Cluster expansion of a lattice gas on the hyperoctagon lattice: how to share the energy among clusters

The infinite hyperoctagon lattice has sites (1,0,−1), (0,0,0), (−1,1,0), (0,−1,1), repeated with periods (2,2,2), (2,−2,2) and (−2,2,2), with metric R² = x² + y² + z². Each site has an occupation n = 0 or 1, and H = Σ V nᵢnⱼ + Σ W nᵢnⱼnₖ − Σ μ nᵢ, counting each pair once, with couplings labelled by symmetry class. W₁ acts on every image of the triangle (1,0,−1), (0,0,0), (−1,1,0) (3 per site). W₂ acts on every image of the equilateral triangle (1,0,−1), (−1,1,0), (0,−1,1) (1 per site).

class | R² | example | pairs per site
1 | 2 | (0,0,0) to (−1,1,0) | 3/2
2 | 6 | (2,1,−1) to (0,0,0) | 3

Bound the ground-state energy per site, E₀, for (V₁, V₂, W₁, W₂, μ) = (4, 1, 1, −1, 15), (5, 2, 1, 1, 17) and (12, −3, −1, 1, 8).

With spatial averages θ = ⟨n⟩, P = ⟨nᵢnⱼ⟩ and T = ⟨nᵢnⱼnₖ⟩, the energy per site is E = (3/2)V₁P₁ + 3V₂P₂ + 3W₁T₁ + W₂T₂ − μθ. If a cluster's energy ε averages to E over its symmetry images, then E₀ ≥ min ε. Equal shares divide each coefficient by the number of such terms in the cluster. Optimized shares, from a linear program, move weight between terms that are congruent under the lattice's symmetries. Consistent marginals also allow differences of congruent products that are not in H, which average to zero too. Every bound is checked exactly on all states. The clusters need not be nested, and a site's letter also stands for its value.

sites | cluster | terms in θ, P₁, P₂, T₁, T₂ | states up to symmetry
4 | a (1,0,−1), b (0,0,0), c (−1,1,0), d (0,−1,1) | 4, 3, 3, 3, 1 | 8
6 | a (1,0,−1), b (−2,1,−1), c (0,0,0), d (−1,1,0), e (0,−1,1), f (−1,2,1) | 6, 5, 6, 6, 2 | 24
7 | a (2,2,−2), b (1,0,−1), c (2,1,−1), d (0,0,0), e (−1,1,0), f (3,1,0), g (0,−1,1) | 7, 6, 7, 7, 2 | 72
10 | a (1,−1,−2), b (1,0,−1), c (−2,1,−1), d (2,1,−1), e (0,0,0), f (−1,1,0), g (−1,−2,1), k (0,−1,1), l (−1,2,1), m (1,−1,2) | 10, 9, 12, 12, 4 | 208
12 | a (1,0,−1), b (2,1,−1), c (0,0,0), d (3,1,0), e (−1,−2,1), f (0,−1,1), g (3,2,1), k (4,3,1), l (1,−1,2), m (2,2,2), o (1,0,3), p (2,1,3) | 12, 12, 14, 14, 2 | 1120

The 4-site cluster can be checked by hand. The table below lists its states up to symmetry, with their sums of the terms in θ, P₁, P₂, T₁, T₂, and their energies.
For (4, 1, 1, −1, 15), equal shares for (θ, P₁, P₂, T₁, T₂) are (−15/4, 2, 1, 1, −1), which gives ε₁ ≥ −37/4. Adding (3/4)(a + c + d) − (9/4)b, which averages to 0, gives ε₁′ ≥ −7.
For (5, 2, 1, 1, 17), equal shares are (−17/4, 5/2, 2, 1, 1), which gives ε₂ ≥ −13/2. Adding (1/8)(a + c + d) − (3/8)b, which averages to 0, gives ε₂′ ≥ −25/4.
For (12, −3, −1, 1, 8), equal shares are (−2, 6, −3, −1, 1), which gives ε₃ ≥ −14. Adding 2(a + c + d) − 6b, which averages to 0, gives ε₃′ ≥ −8.

abcd | sums of its terms | 4ε₁ | ε₁′ | 4ε₂ | 8ε₂′ | ε₃ | ε₃′
0000 | 0, 0, 0, 0, 0 | 0 | 0 | 0 | 0 | 0 | 0
0001 | 1, 0, 0, 0, 0 | −15 | −3 | −17 | −33 | −2 | 0
0011 | 2, 0, 1, 0, 0 | −26 | −5 | −26 | −50 | −7 | −3
0100 | 1, 0, 0, 0, 0 | −15 | −6 | −17 | −37 | −2 | −8
0101 | 2, 1, 0, 0, 0 | −22 | −7 | −24 | −50 | 2 | −2
0111 | 3, 2, 1, 1, 0 | −21 | −6 | −19 | −39 | 2 | 0
1011 | 3, 0, 3, 0, 1 | −37 | −7 | −23 | −43 | −14 | −8
1111 | 4, 3, 3, 3, 1 | −16 | −4 | 2 | 4 | −1 | −1

For (4, 1, 1, −1, 15), take vacancies only at (0,0,−4), (3,1,−4), (1,−1,−2), (5,−1,−2), (2,2,−2), (5,3,−2), (−2,1,−1), (6,1,−1), (1,4,−1), (−2,5,−1), (3,−3,0), (−8,0,0), (−4,0,0), (0,0,0), (3,1,0), (0,−5,1), (4,−1,1), (7,2,1), (−4,3,1), (0,3,1), (−1,6,1), (3,6,1), (1,−1,2), (−6,2,2), (−2,2,2), (2,2,2), (1,7,2), (2,−3,3), (−3,0,3), (5,0,3), (−2,5,3), (0,−4,4), (0,0,4), (3,1,4), (−1,−2,5), (−1,2,5), (2,−2,6), (2,2,6), (1,0,7), with periods (4,4,4), (8,0,−8), (0,8,−8) (96-site cell, space group C2). Its moments (θ, P₁, P₂, T₁, T₂) are (19/32, 3/16, 59/144, 1/288, 13/32), so E₀ ≤ −667/96. The table gives a lowest state of each cluster under equal shares, and its lower bounds. Gaps, in brackets, are relative to the ordering energy (a uniformly random configuration’s energy minus this one’s), −5 + 667/96 = 187/96. Consistent marginals gain nothing over optimized shares on these clusters.

sites | lowest state | equal | optimized
4 | 1011 | −37/4 (118%) | −7 (2.7%)
6 | 110011 | −9 (105%) | −7 (2.7%)
7 | 1100111 | −64/7 (113%) | −7 (2.7%)
10 | 1011101011 | −9 (105%) | −7 (2.7%)
12 | 011110011101 | −58/7 (69%) | −7 (2.7%)

So −7 ≤ E₀ ≤ −667/96. On 4 sites equal shares pick 1011, which, averaged over the cluster's symmetries, gives ⟨b⟩ = 0 but ⟨a⟩ = 1, although these are congruent.

For (5, 2, 1, 1, 17), take particles only where z ≡ 0 mod 2 (4-site cell, space group F222). Its moments are (1/2, 1/6, 1/6, 0, 0), so E₀ ≤ −25/4. Gaps, in brackets, are relative to the ordering energy, −37/8 + 25/4 = 13/8. Consistent marginals gain nothing over optimized shares on these clusters.

sites | lowest state | equal | optimized
4 | 0011 | −13/2 (15%) | −25/4
6 | 110011 | −28/3 (190%) | −25/4
7 | 1000111 | −8 (108%) | −25/4
10 | 1011001011 | −87/10 (151%) | −25/4
12 | 011110010011 | −155/21 (70%) | −25/4

So E₀ = −25/4.

For (12, −3, −1, 1, 8), take particles only where 2x + y ≡ 0, 1 mod 4 (8-site cell, space group P4₃32). Its moments are (1/2, 0, 1/2, 0, 1/2), so E₀ ≤ −8. Gaps, in brackets, are relative to the ordering energy, −2 + 8 = 6. Consistent marginals gain nothing over optimized shares on these clusters. An entry “same” repeats the bound to its left.

sites | lowest state | equal | optimized
4 | 1011 | −14 (100%) | −8
6 | 110011 | −25/3 (5.6%) | −8
7 | 1100111 | −87/7 (74%) | −8
10 | 1011101011 | −58/5 (60%) | −8
12 | 011010101001 | −8 | same

So E₀ = −8.

The linear programs for the two largest clusters took 0.09 s on 10 sites and 0.4 s on 12 sites.